Weighted clusters for the spin-1/2 XXZ model in a field on the line graph of the quartz net, J = (1, 1, 1), Δ = 3, h = 1.5

Spins 1/2 sit on the infinite line graph of the quartz net (a site on each of its bonds, with two sites joined if those bonds meet). Its 3D cell has six sites (A1 to A6), and A6(1,0,1) is A6 shifted by (1,0,1) cells. Each cell's 18 bonds form three symmetry classes:
class 1, J₁ = 1: A1–A5, A1–A6(1,0,1), A2–A3, A2–A4, A3–A4(0,0,−1), A5–A6(1,0,0) (making chains)
class 2, J₂ = 1: A1–A4, A1–A4(1,1,0), A2–A5, A2–A5(−1,0,0), A3–A6, A3–A6(0,−1,0) (making chains)
class 3, J₃ = 1: A1–A2, A1–A3(1,1,1), A2–A6, A3–A5(−1,0,0), A4–A5, A4–A6(0,−1,1) (making chains)
H = Σ J (SˣᵢSˣⱼ + SʸᵢSʸⱼ + Δ SᶻᵢSᶻⱼ) − h Σ Sᶻᵢ counts each bond once, with Δ = 3, h = 1.5 and ħ = 1. Bound the ground-state energy per site, e.

Bounds are rounded outwards (lower ones down, upper ones up), and a tiny safety margin can shift even round values. Gaps and percentages come from the printed numbers.

Let t₁, t₂, t₃ be the means of ⟨SˣSˣ + SʸSʸ⟩ over each class, z₁, z₂, z₃ those of ⟨SᶻSᶻ⟩ over each class and m that of ⟨Sᶻ⟩ over the sites. Then e = t₁ + t₂ + t₃ + 3z₁ + 3z₂ + 3z₃ − 1.5 m. Let each bond take the field 0.25 |J| from each end. One bond splits by its total Sᶻ, with levels −1.25, −0.25, 0.5, 1. Term by term, e ≥ −3 × 1.25 = −3.7500.

Any state bounds e from above. These repeat a unit along the given cell vectors, perhaps with commuting or disjoint gates on top, so that interval arithmetic can evaluate them on the infinite lattice.
optimized unit | repeated by | e ≤
six unentangled spins | (1,0,0) (0,1,0) (0,0,1) | −0.75 + 10⁻⁶
six spins with 18 commuting gates exp(−iθSᶻSᶻ), one a bond, in local axes | (1,0,0) (0,1,0) (0,0,1) | −0.8596
one 16-site and one 8-site cluster | (1,2,0) (1,1,−2) (1,0,0) | −0.8254
one 16-site and one 8-site cluster joined by five 4-site gates | (1,2,0) (1,1,−2) (1,0,0) | −0.8694

For Anderson's cluster bound, spread one cell's total couplings, 6 for t₁, 6 for t₂, 6 for t₃, 18 for z₁, 18 for z₂, 18 for z₃ and −9 for m, over the matching terms in a cluster, to make an operator W. Averaged over its symmetry copies, ⟨W⟩ = 6e in the ground state, so e ≥ λ/6 for its lowest eigenvalue λ. The weights can be tuned, and other terms added with weights that cancel over equivalent places, since neither changes that average. These are six of 50 clusters tried with tuned weights, each the best trade-off of bound and simplicity in its size range, except V, picked as a weaker contrast:
I, a tetrahedron: A1, A2, A4, A5
II, A1 with its six neighbours: A1, A5, A6(1,0,1), A4, A4(1,1,0), A2, A3(1,1,1)
III, A1 with its six neighbours and two further sites: A1, A5, A6(1,0,1), A4, A4(1,1,0), A2, A3(1,1,1), A5(0,0,1), A6(1,0,0)
IV, a class-1 bond with its eight neighbours and two further sites: A1, A5, A6(1,0,0), A6(1,0,1), A2(1,0,0), A4(1,1,0), A3(1,0,0), A3(1,1,1), A2, A4, A3, A3(0,0,1)
V, a tetrahedron with eight of its twelve neighbours: A1, A2, A4, A5, A3, A3(0,0,1), A6(1,0,0), A6(1,0,1), A2(1,0,0), A5(−1,0,0), A1(−1,−1,0), A4(1,1,0)
VI, A1 with its six neighbours and seven further sites: A1, A5, A6(1,0,1), A2(1,0,0), A3(1,0,1), A4(1,0,0), A4, A4(1,1,0), A2, A3(1,1,1), A5(0,0,1), A6(1,0,0), A3(1,0,0), A2(1,0,1)

The table has certified lower bounds on e, with the number of free weights in brackets. The gap is from a row's best bound to the best trial state's energy, relative to that energy's magnitude, 0.8694.
cluster | sites | bonds by class | equal weights | tuned weights | added pair terms | added three-site terms | gap | seconds
I | 4 | 2+2+2 | −1.2501 | none free | none free | none free | 44% | <0.1
II | 7 | 4+4+4 | −1.1774 | −1.0041 (9) | none free | −0.9983 (21) | 15% | 0.5
III | 9 | 6+4+4 | −1.6836 | −1.0041 (12) | −1.0041 (18) | −0.9983 (62) | 15% | 3
IV | 12 | 8+6+6 | −1.3759 | −0.9958 (21) | −0.9953 (35) | −0.9877 (158) | 14% | 52
V | 12 | 6+6+6 | −1.2759 | −1.2501 (8) | −1.2501 (10) | −1.2501 (28) | 44% | 2
VI | 14 | 10+8+8 | −1.3508 | −0.9894 (27) | −0.9889 (65) | not run | 14% | 55
On IV, tuned weights close 75% of the gap from −1.3759, added pair terms 0.099% and added three-site terms 1.5%. The 9 sites of III beat the 12 of V by 0.2518.

Number the sites of II from 1 to 7. Each row's terms share its weight evenly.
for | terms | equal weight | mean in a ground state of that W | tuned weight
t₁ | 1–2, 1–3 | 3 | −0.081 | 4.658
t₁ | 4–6, 5–7 | 3 | −0.167 | 1.342
t₂ | 1–4, 1–5 | 3 | −0.081 | 4.658
t₂ | 2–6, 3–7 | 3 | −0.167 | 1.342
t₃ | 1–6, 1–7 | 3 | −0.081 | 4.658
t₃ | 2–4, 3–5 | 3 | −0.167 | 1.342
z₁ | 1–2, 1–3 | 9 | −0.072 | 11.317
z₁ | 4–6, 5–7 | 9 | −0.083 | 6.683
z₂ | 1–4, 1–5 | 9 | −0.072 | 11.317
z₂ | 2–6, 3–7 | 9 | −0.083 | 6.683
z₃ | 1–6, 1–7 | 9 | −0.072 | 11.317
z₃ | 2–4, 3–5 | 9 | −0.083 | 6.683
m | 1 | −9/7 | −0.364 | −2.723
m | 2, 3 | −18/7 | 0.144 | −2.092
m | 4, 5 | −18/7 | 0.144 | −2.093
m | 6, 7 | −18/7 | 0.144 | −2.092
Equal weights let m be −0.364 on site 1 but 0.144 on the equivalent site 2. Tuning gives these two terms the weights −2.7 and −1.0, and both means become 0.034 in a mixture of the tuned W's lowest states. For total Sᶻ = −3/2, −1/2, 1/2, 3/2, 5/2, W's lowest levels are −4.2192, −6.0243, −6.0246, −6.0245, −6.0224, and no other sector goes below the least of them. With these rounded weights, interval Cholesky factorization proves W ≥ −6.0246, so e ≥ −1.0041.

The best lower bound is the table's entry for IV with added three-site terms, whose certificate isn't printed. So −0.9877 ≤ e ≤ −0.8694, which is 0.1194 to 0.2377 below the unentangled state's −0.75.
uncertified mean | optimum of cluster IV | best trial state | difference × coefficient in e
t₁ | −0.0531 | −0.0672 | −0.0141
t₂ | −0.1379 | −0.0443 | 0.0936
t₃ | −0.1378 | −0.0899 | 0.0479
z₁ | −0.0318 | −0.0741 | −0.1269
z₂ | −0.0873 | −0.0067 | 0.2418
z₃ | −0.0872 | −0.1419 | −0.1641
m | 0.0266 | 0.0000 | 0.0399
The last column adds up to 0.1181, which differs from cluster IV's gap of 0.1183 owing to rounding.

Retuning cluster IV, without added terms, at other values of h gives these bounds, beside some of its uncertified means:
h | e ≥ | m
0 | −0.9731 | 0.00
0.5 | −0.9768 | 0.01
1 | −0.9844 | 0.02
2 | −1.0145 | 0.05
2.5 | −1.0449 | 0.07
3.5 | −1.1418 | 0.12
Used as a trial state at another h, the original ground state has energy e + (−m)(h − 1.5), which can't be below that row's bound. Since e ≤ −0.8694, h = 3.5 gives m ≤ (−1.1418 + 0.8694)/(−2) ≤ 0.137 and h = 0 gives m ≥ (−0.9731 + 0.8694)/1.5 ≥ −0.070.